An acceptor in a spherical valence band without spin–orbit coupling under uniaxial strain

The Luttinger parameters are γ₁ = 1 and γ₂ = γ₃ = −0.2. With spin-1 matrices J, in effective atomic units, H = 0.1p² + 0.6(p·J)² − J_z² − 1/r. Enclose E, the lowest level with F_z = L_z + J_z = 1 and even parity, in the 3D continuum.

Bounds are rounded outwards (lower ones down, upper ones up). Gaps and percentages come from the printed numbers.

The bands' inverse masses are 1.4 and 0.2. At p = 0 the states J_z = 1, 0, −1 have energies −1, 0 and −1, so the lowest edge is E₀ = −1. The kinetic energy is ½p·Gp for a 9×9 matrix G, whose symmetric choice has eigenvalues −1, 0.8 (×5) and 2 (×3). The momenta commute, so 0.6iε_abc J_c can be added to G_ab for free, which makes them 0.2 (×6) and 2.6 (×3).

The kinetic energy is at least 0.1p², and the sector's lowest Coulomb level has n = 1, so E ≥ −1/(2·0.2·1²) − 1 ≥ −3.5000. From above, the trial function e^(−λr) with nℓ, m, spin = 1s, 0, 1 has ⟨H⟩ = 0.5λ² − λ − 1, and λ = 1 gives E ≤ −1.5.

To prove E ≥ ε, show that H − ε has no negative eigenvalue. For a share t of the kinetic energy, write H − ε = [t(p² + λ²)/2 − 1/r] + W. The bracket is diagonal in the Sturmians, which are Coulomb functions with the common exponent λ and ⟨1/r⟩ = 1. Its entries are tλn − 1, with n = radial nodes + ℓ + 1, so only the first few are negative. W is a sum of squares ‖Xψ‖². Projecting each Xψ on a few Sturmians can only lower it, and leaves a finite matrix (Bazley–Fox).

Take t = 0.19, λ = 3.5 and ε = −2.1638, so that W = ½p·(G − 0.19)p + diag(0.00005, 1.00005, 0.00005). Drop the last term, which is positive. Let c₁ to c₁₀ be ψ's coefficients on (nℓ, m, spin) = (1s, 0, 1), (2s, 0, 1), (3s, 0, 1), (3d, 2, −1), (3d, 1, 0), (3d, 0, 1), (4s, 0, 1), (4d, 2, −1), (4d, 1, 0), (4d, 0, 1). The bracket is nonnegative on all others, and on these it gives
  −0.335c₁² + 0.33c₂² + 0.995c₃² + 0.995c₄² + 0.995c₅² + 0.995c₆² + 1.66c₇² + 1.66c₈² + 1.66c₉² + 1.66c₁₀².
Projected on n ≤ 3, the term in p·(G − t)p adds
  1.276(c₁ + (√2/3)c₂ − (√3/3)c₃ − (80/81)c₄ + (40√2/81)c₅ − (40√6/243)c₆ − (1/3)c₇ − (40√6/243)c₈ + (40√3/243)c₉ − 0.1646c₁₀)²
  + 1.418(c₂ − (√2/2)c₇ − (40√3/81)c₈ + (20√6/81)c₉ − (20√2/81)c₁₀)²
  + 1.297(c₄ + 0.6787c₅ − 1.185c₆ + (√6/6)c₈ + 0.2771c₉ − 0.4839c₁₀)²
  + 0.06156(c₅ − (40√3/81)c₆ + (√6/6)c₉ − (20√2/81)c₁₀)²
  + 0.04693(c₆ + (√6/6)c₁₀)²
  + 1.080(c₈ + 0.6787c₉ − 1.185c₁₀)²
  + 0.05130(c₉ − (40√3/81)c₁₀)²
  + 0.03910(c₁₀)².
The sum has the diagonal 0.941, 2.03, 1.42, 3.54, 2.28, 3.12, 2.51, 4.20, 2.94, 3.78. Eliminating c₁₀ down to c₁ gives the pivots 3.78, 2.38, 3.86, 2.04, 2.87, 1.56, 2.86, 1.13, 0.926, 0.021. With no negative pivots, E ≥ −2.1638.

Now every square is projected on n ≤ N + 1 and ℓ ≤ max ℓ + 1. The upper bound is Rayleigh–Ritz's on n ≤ N, with its own λ, and both are checked in interval arithmetic.
N | max ℓ | functions | λ | t | lower | upper | gap/binding | seconds, given λ
1 | 0 | 1 | 3.5 | 0.19 | −2.17 | −1.50 | 0.71 | 0.06
2 | 1 | 2 | 3 | 0.198 | −2.08 | −1.50 | 0.62 | 0.06
3 | 2 | 6 | 3 | 0.198 | −1.973 | −1.891 | 0.087 | 0.06
5 | 4 | 17 | 3 | 0.198 | −1.952 | −1.9325 | 0.021 | 0.07
7 | 5 | 31 | 3 | 0.198 | −1.9461 | −1.9390 | 0.0075 | 0.07
10 | 6 | 64 | 3 | 0.198 | −1.9433 | −1.94081 | 0.0026 | 0.09
14 | 7 | 104 | 3 | 0.198 | −1.94216 | −1.94124 | 9.8e-4 | 0.1
20 | 8 | 200 | 3 | 0.198 | −1.94166 | −1.941332 | 3.5e-4 | 0.2
28 | 10 | 358 | 3 | 0.198 | −1.94148 | −1.941349 | 1.4e-4 | 0.4
40 | 13 | 634 | 3 | 0.198 | −1.941397 | −1.941352 | 4.8e-5 | 2
The binding energy obeys 0.941352 ≤ E₀ − E ≤ 0.941397, and relative gaps use its lower end. The earlier lower bounds fall short of the best upper one by 166% (heaviest mass) and 24% (the worked projection).

Keeping only the lowest angular momenta, at N = 20 and the same λ, with t searched afresh:
max ℓ | its weight in ψ at N = 40 (uncertified) | lower | upper
0 | 0.7006 | −2.09 | −1.49
2 | 0.2966 | −1.9429 | −1.9357
4 | 0.0027 | −1.94168 | −1.94127
6 | 2.4e-5 | −1.94166 | −1.941332

The best Ritz function's moments (uncertified), with the first trial's in brackets, are ⟨1/r⟩ ≈ 1.98 (1.00), ⟨r⟩ ≈ 0.824 (1.50), ⟨p²⟩ ≈ 7.25 (1.00), ⟨J_z⟩ ≈ 0.541 (1.00) and ⟨J_z²⟩ ≈ 0.950 (1.00).

Varying the coefficient of J_z²:
coefficient of J_z² | E₀ | binding at least | at most
0 | 0 | 1.01225 | 1.01239
−0.5 | −0.5 | 0.97059 | 0.97073
−1 | −1 | 0.94135 | 0.94140
−2 | −2 | 0.90244 | 0.90257
−4 | −4 | 0.85982 | 0.85995

The sector's lowest level of H + gJ_z² is concave in g, and its slope is the mean ⟨J_z²⟩. So the chords between lower bounds at ±g and E ≤ −1.941352 enclose that mean.
g | lower at g | lower at −g | mean ≥ | ≤
0.3 | −1.657818 | −2.227599 | 0.9451 | 0.9542
0.03 | −1.912909 | −1.969916 | 0.9481 | 0.9522
0.003 | −1.938547 | −1.944252 | 0.935 | 0.967